Sums of squares for a spin-½ chain with XIZ, YXY and ZX terms

Each site n ∈ ℤ has a spin ½, with Pauli matrices Xₙ, Yₙ, Zₙ, and

H = Σₙ [−XₙZₙ₊₂ − YₙXₙ₊₁Yₙ₊₂ − 0.5 ZₙXₙ₊₁].

Bound the ground-state energy per site, e, by writing H as a constant plus squares.

Bounds are rounded outwards (lower ones down, upper ones up), but values after ≈ are rounded to the nearest. Gaps come from the printed numbers.

Term by term, e ≥ −2.5. Anticommuting terms do better, with a term shared among its translates where that helps: (−X₁Z₃ − 0.25Z₁X₂ − Y₂X₃Y₄ − 0.25Z₂X₃)² = 2.125, so e ≥ −√2.125 ≥ −1.458.

A square A†A has a nonnegative mean, and a Pauli string's lies in [−1, 1]. Write ≃ for equality once summed over translates.
A = 6 − Z₁X₂ − Z₂X₃ − 4X₁Z₃ − 4Y₂X₃Y₄ has A†A = 70 − 12Z₁X₂ − 12Z₂X₃ − 48X₁Z₃ − 48Y₂X₃Y₄ ≃ 70 − 24Z₁X₂ − 48X₁Z₃ − 48Y₁X₂Y₃.
The summand of H is then ≃ (1/48) A†A − 35/24, so e ≥ −35/24 ≈ −1.4583. That does no better than the anticommuting sets.

Matrix-product states of bond dimension χ give e ≤ −0.955 (χ = 2), −1.144 (χ = 4), −1.171 (χ = 8), −1.204 (χ = 16) and −1.208 (χ = 32). The best product state found has −0.750, which puts the correlation energy at about 0.458. Gaps to −1.208 below are fractions of that.

A semidefinite program finds the best squares built from all strings, of limited length, in a window of sites, with leftover terms of H bounded by their size:

most factors | most sites spanned | window | strings | e ≥ | gap | time
1 | 1 | 4 | 13 | −2.5 | 282% | 0.01 s
1 | 1 | 12 | 37 | −2.5 | 282% | 0.02 s
2 | 2 | 4 | 40 | −1.473 | 58% | 0.02 s
2 | 2 | 10 | 112 | −1.466 | 56% | 0.3 s
2 | 3 | 6 | 100 | −1.418 | 46% | 0.3 s
3 | 3 | 4 | 112 | −1.458 | 55% | 0.2 s
3 | 3 | 6 | 208 | −1.314 | 23% | 2 s
2 | 3 | 10 | 184 | −1.409 | 44% | 2 s

So −1.314 ≤ e ≤ −1.208. The lower bound comes from the row (3, 3, 6), by a separate certificate that is not printed. The row (2, 3, 6) falls from −1.418 to −1.451 when the squares may not use Yₙ anywhere, −1.442 without XₙYₙ₊₁, −1.438 without XₙXₙ₊₂, −1.437 without ZₙZₙ₊₂, −1.429 without Xₙ, −1.428 without YₙXₙ₊₁, −1.425 without YₙZₙ₊₁ and −1.423 without YₙYₙ₊₁. Other strings, which it uses no more than these, were not tested.

uncertified mean | best row's optimum | trial state
XₙZₙ₊₂ | 0.492 | 0.333
YₙXₙ₊₁Yₙ₊₂ | 0.708 | 0.790
ZₙXₙ₊₁ | 0.226 | 0.172